Density-matrix bounds for CO₂⁻ as the C–O1 bond stretches, (5e, 5o)

The model geometry is C2v, with these bond lengths in Å: each C–O 1.24. Angle: O1–C–O2 135°. From there C–O1 is set to r = 1.1, 1.24, 1.5, 1.8, 2.1, 2.5 and 3.1 Å, the pieces moving rigidly. At each point H is the Coulomb Hamiltonian of 5 electrons in the 5 natural orbitals of a ²A′ CASSCF/cc-pVDZ solution, with 9 inner orbitals (7 a′, 2 a″) kept full. This finite model is defined by its integrals in double precision, and its lower bounds say nothing about the continuum.

Orbitals at 1.24 Å (Cs labels; main atomic weights):
1 (a′): in-plane π(C–O1); O1 2p 76%, C 2p 17%
2 (a′): σ(C–O1); O1 2p 62%, C 2p 19%
3 (a′): in-plane π*(C–O); C 2p 41%, C 2s 24%, O1 2p 18%
4 (a′): σ*(C–O1); C 2p 32%, O1 2p 22%, C 2s 20%, non-valence 11%
5 (a″): π*(C–O); C 2p 54%, O1 2p 13%, non-valence 22%

E(r) is H's lowest doublet eigenvalue, in millihartree (mEh) from −187.578 hartree. The correlation energy will mean its depth below Φ, the high-spin determinant of these orbitals with most weight in that state. How do the lower bounds hold up along this path, and what do they prove about its shape?

Energy bounds are rounded outwards (lower ones down, upper ones up). The gaps and percentages that follow come from the printed numbers, and are rounded up where marked ≤.

⟨H⟩ is linear in the one- and two-electron density matrices (the moments), so its minimum under conditions that every state obeys is a lower bound, here certified in interval arithmetic. The minimizing moments are called the optimum. With annihilators a, occupations n = a†a and their total N, ⟨B†B⟩ ≥ 0 for any linear combination B of monomials aa (D), a†a† (Q) or a†a (G). For aaa (T1) or a†aa (T2), the three-electron terms cancel in ⟨B†B + BB†⟩ ≥ 0. With S_z = S = 1/2, the sum rules are ⟨X(N↑ − 3)⟩ = ⟨X(N↓ − 2)⟩ = ⟨XS₊⟩ = 0 for X = 1 or a†a.

Full CI gives the trial state Ψ (²A′), which is numerically exact, so the gaps below are the lower bounds' own slack.
r | natural occupations | weight of Φ | correlation energy | E ≤
1.1 Å | 2.00 1.99 1.00 0.01 0.00 | 0.99 | 18.9 | 7.146
1.24 Å | 1.99 1.99 1.00 0.01 0.00 | 0.99 | 26.0 | −25.931
1.5 Å | 1.98 1.96 1.00 0.04 0.01 | 0.96 | 47.0 | 15.702
1.8 Å | 1.96 1.94 1.01 0.06 0.03 | 0.95 | 52.0 | 59.270
2.1 Å | 1.97 1.94 1.00 0.06 0.04 | 0.95 | 46.4 | 72.010
2.5 Å | 1.97 1.95 1.00 0.04 0.04 | 0.96 | 39.2 | 84.360
3.1 Å | 1.99 1.96 1.00 0.04 0.01 | 0.97 | 31.1 | 98.574

Lower bounds, with each gap as a share of the correlation energy:
r | DQ | DQG | DQG+T1 | DQG+T1+T2
1.1 Å | −14.1 (112%) | 6.841 (1.6%) | 7.135 (0.058%) | 7.145 (≤ 0.0053%)
1.24 Å | −57.2 (120%) | −26.509 (2.2%) | −25.952 (0.081%) | −25.932 (≤ 0.0039%)
1.5 Å | −56.1 (153%) | 13.54 (4.6%) | 15.536 (0.35%) | 15.701 (≤ 0.0022%)
1.8 Å | −145 (393%) | 54.01 (10%) | 58.870 (0.77%) | 59.267 (0.0058%)
2.1 Å | −187 (558%) | 67.75 (9.2%) | 71.871 (0.30%) | 72.008 (≤ 0.0044%)
2.5 Å | −182 (679%) | 81.94 (6.2%) | 84.305 (0.14%) | 84.359 (≤ 0.0026%)
3.1 Å | −66.1 (529%) | 98.459 (0.37%) | 98.568 (0.019%) | 98.573 (≤ 0.0033%)
mean seconds | 0.03 | 0.07 | 0.1 | 0.6

Next is the DQG optimum, uncertified. An eigenvalue is the least value of a condition's mean square over B with coefficients of norm 1 (– if above −10⁻⁵).
r | DQG gap | largest difference from Ψ's occupations | T1 eigenvalue | T2 eigenvalue | gap closed by T1
1.1 Å | 0.305 | 0.0005 | −0.00059 | −0.0012 | 96%
1.24 Å | 0.578 | 0.0015 | −0.0014 | −0.0028 | 96%
1.5 Å | 2.162 | 0.0081 | −0.0054 | −0.0085 | 92%
1.8 Å | 5.26 | 0.021 | −0.012 | −0.015 | 92%
2.1 Å | 4.26 | 0.016 | −0.011 | −0.013 | 97%
2.5 Å | 2.42 | 0.0092 | −0.0068 | −0.0087 | 98%
3.1 Å | 0.115 | 0.0004 | −0.00047 | −0.0011 | 95%

At 1.24 Å, Ψ has the leading weights |22100⟩ 0.988, |20120⟩ 0.0042, |11210⟩ 0.0031 (digits are occupations of that point's natural orbitals, in order). The DQG optimum violates T2, for example on orbitals 4 [σ*(C–O1)] and 5 [π*(C–O)]. For B = a†₅↑a₅↓a₄↑ (braces are anticommutators), {B†, B} = n₄↑(1−n₅↑)n₅↓ + (1−n₄↑)n₅↑(1−n₅↓) = n₅↑ − n₄↑n₅↑ + n₄↑n₅↓ − n₅↑n₅↓ has the rounded mean 0.0000 in Ψ, but −0.0006 in that optimum. Alone, this inequality gives E ≥ −26.483, closing 4.5% of the gap.

That optimum also violates T1, for example on orbitals 2 [σ(C–O1)], 3 [in-plane π*(C–O)], 4 [σ*(C–O1)] and 5 [π*(C–O)]. Take B₁ = a₅↓a₄↓a₂↑ and B₂ = a₅↓a₄↓a₃↑.
rounded mean of | Ψ | DQG
{B₁†, B₁} = n₂↑n₄↓n₅↓ + (1−n₂↑)(1−n₄↓)(1−n₅↓) = 1 − n₂↑ − n₄↓ − n₅↓ + n₂↑n₄↓ + n₂↑n₅↓ + n₄↓n₅↓ | 0.00205 | 0.00237
{B₂†, B₂} = n₃↑n₄↓n₅↓ + (1−n₃↑)(1−n₄↓)(1−n₅↓) | 0.00056 | 0.00088
{B₁†, B₂} = [n₄↓n₅↓ − (1−n₄↓)(1−n₅↓)]a†₂↑a₃↑ = −(1 − n₄↓ − n₅↓)a†₂↑a₃↑ | 0.00106 | 0.00196
In the last column the cross term's size exceeds the Cauchy–Schwarz limit √(0.00237×0.00088) = 0.00144. For B = B₁ − B₂, ⟨B†B + BB†⟩ = 0.00237 + 0.00088 − 2×0.00196 = −0.00067, against 0.00049 in Ψ. Alone, this 2×2 block gives E ≥ −26.490, closing 3.3% of the gap.

At 1.8 Å, where the DQG gap is largest in mEh, Ψ has the leading weights |22100⟩ 0.950, |20120⟩ 0.012, |11102⟩ 0.0061. The DQG optimum violates T1, for example on orbitals 1 [σ(C–O1)], 4 [σ*(C–O1)] and 5 [π*(C–O2)]. For B = a₅↓a₄↑a₁↓, {B†, B} = n₁↓n₄↑n₅↓ + (1−n₁↓)(1−n₄↑)(1−n₅↓) = 1 − n₁↓ − n₄↑ − n₅↓ + n₁↓n₄↑ + n₁↓n₅↓ + n₄↑n₅↓ has the mean 0.003 in Ψ, but −0.003 in that optimum. Alone, this inequality gives E ≥ 54.09, closing 1.5% of the gap.

That optimum also violates T2, for example on orbitals 2 [mixed], 3 [on O1] and 4 [σ*(C–O1)]. Take B₁ = a†₂↑a₄↓a₃↓ and B₂ = a†₄↑a₄↓a₂↓.
rounded mean of | Ψ | DQG
{B₁†, B₁} = (1−n₂↑)n₃↓n₄↓ + n₂↑(1−n₃↓)(1−n₄↓) = n₂↑ − n₂↑n₃↓ − n₂↑n₄↓ + n₃↓n₄↓ | 0.9599 | 0.9541
{B₂†, B₂} = n₂↓(1−n₄↑)n₄↓ + (1−n₂↓)n₄↑(1−n₄↓) | 0.0065 | 0.0050
{B₁†, B₂} = [n₄↓ + (1−n₄↓)]a†₃↓a†₄↑a₂↓a₂↑ = a†₃↓a†₄↑a₂↓a₂↑ | −0.0728 | −0.0893
In the last column the cross term's size exceeds the Cauchy–Schwarz limit √(0.9541×0.0050) = 0.0691. For B = B₁ + 8B₂, ⟨B†B + BB†⟩ = 0.9541 + 64×0.0050 − 16×0.0893 = −0.1547, against 0.2111 in Ψ. Alone, this 2×2 block gives E ≥ 54.09, closing 1.5% of the gap.

At 3.1 Å, Ψ has the leading weights |22100⟩ 0.975, |20120⟩ 0.017, |02102⟩ 0.0068. The DQG optimum violates T1, for example on orbitals 2 [on C], 4 [π*(C–O2)] and 5 [outer O1 p]. For B = a₅↓a₄↑a₂↓, {B†, B} = n₂↓n₄↑n₅↓ + (1−n₂↓)(1−n₄↑)(1−n₅↓) = 1 − n₂↓ − n₄↑ − n₅↓ + n₂↓n₄↑ + n₂↓n₅↓ + n₄↑n₅↓ has the mean 0.00001 in Ψ, but −0.00017 in that optimum. Alone, this inequality gains next to nothing.

One point's lower bound and another's upper bound enclose E(3.1 Å) − E(1.24 Å), which the trial energies put at 124.505.
conditions | at least | at most | width over that
DQG | 98.459 − (−25.931) = 124.39 | 98.574 − (−26.509) = 125.083 | 0.56%
DQG+T1 | 98.568 − (−25.931) = 124.499 | 98.574 − (−25.952) = 124.526 | 0.022%
DQG+T1+T2 | 98.573 − (−25.931) = 124.504 | 98.574 − (−25.932) = 124.506 | 0.0016%
DQG proves that 1.24 Å is the lowest of these points in this orbital space, whereas DQ cannot rule out 1.5 Å, 1.8 Å, 2.1 Å, 2.5 Å or 3.1 Å.